Shooting with a truncated series for a quadratic-plus-quartic potential in two dimensions

(a) A particle in two dimensions has H = −∇² + V with V = r⁴/2 + 4r² (ħ²/2m = 1). E₀ is its lowest energy with angular momentum ℓ = 1. Enclose E₀ with a few terms of a Taylor series.
(b) As in (a), with V = r⁴/2 + 9r².

Bounds are rounded outwards (lower ones down, upper ones up). Gaps and percentages come from the rounded numbers as printed.

(a) Writing ψ = re^(iθ)f(r) makes f a radial function in 4 dimensions, with ∇²f = f″ + 3f′/r and weight r³.

Solve (H − E)Pφ = 0 by a series P = Σcₙrⁿ with c₀ = 1, and cut it off, leaving (H − E)Pφ = Rφ. If P > 0 and R ≥ 0, Barta's inequality gives E₀ ≥ E. If R ≤ 0 up to a first zero of P, then Pφ cut off there is a trial state, and E₀ ≤ E.

With E = 17/2 and φ = e^(−3r²/2), n(n + 2)cₙ = (6n − 17/2)cₙ₋₂ − 5cₙ₋₄ + (1/2)cₙ₋₆. So c₂ = (7/2)/8 = 7/16 and c₄ = (217/32 − 5)/24 = 19/256. Stopping there,
  P = 19r⁴/256 + 7r²/16 + 1 > 0
  R = 19r⁸/512 − 39r⁶/256 + 181r⁴/512 = (19/512)r⁴(r² − 39/19)² + 959r⁴/4864 ≥ 0
so E₀ ≥ 17/2 = 8.5.

With E = 35/4 and φ = e^(−r²), n(n + 2)cₙ = (4n − 35/4)cₙ₋₂ + (1/2)cₙ₋₆. So c₂ = (−3/4)/8 = −3/32, c₄ = (−87/128)/24 = −29/1024 and c₆ = (−1769/4096 + 1/2)/48 = 93/65536. Stopping there,
  P(3) = 1 − 27/32 − 2349/1024 + 67797/65536 < 0
  −R = −93r¹⁰/131072 + 29r⁸/2048 + 3639r⁶/262144 = r⁸(29/2048 − 93r²/131072) + 3639r⁶/262144 ≥ 0 up to r = 3
so E₀ ≤ 35/4 = 8.75.

So 8.500 ≤ E₀ ≤ 8.750, a gap of 2.9% of the height above the bottom of the well. Numerically (uncertified) E₀ ≈ 8.6401. On the same scale the lower bound misses it by 1.6%, and the upper by 1.3%.

(b) With E = 61/5 and φ = e^(−5r²/4), n(n + 2)cₙ = (5n − 61/5)cₙ₋₂ + (11/4)cₙ₋₄ + (1/2)cₙ₋₆. So c₂ = (−11/5)/8 = −11/40 and c₄ = (−429/200 + 11/4)/24 = 121/4800. Stopping there,
  P = 121r⁴/4800 − 11r²/40 + 1 = (121/4800)(r² − 60/11)² + 1/4 > 0
  R = 121r⁸/9600 − 1309r⁶/19200 + 4619r⁴/24000 = (121/9600)r⁴(r² − 119/44)² + 77003r⁴/768000 ≥ 0
so E₀ ≥ 61/5 = 12.2.

With E = 37/3 and φ = e^(−3r²/2), n(n + 2)cₙ = (6n − 37/3)cₙ₋₂ + (1/2)cₙ₋₆. So c₂ = (−1/3)/8 = −1/24, c₄ = (−35/72)/24 = −35/1728 and c₆ = (−2485/5184 + 1/2)/48 = 107/248832. Stopping there,
  P(3) = 1 − 3/8 − 105/64 + 321/1024 < 0
  −R = −107r¹⁰/497664 + 35r⁸/3456 + 4103r⁶/746496 = r⁸(35/3456 − 107r²/497664) + 4103r⁶/746496 ≥ 0 up to r = 3
so E₀ ≤ 37/3 < 12.334.

So 12.200 ≤ E₀ ≤ 12.334, a gap of 1.1% of the height above the bottom of the well. Numerically (uncertified) E₀ ≈ 12.3155. On the same scale the lower bound misses it by 0.94%, and the upper by 0.15%.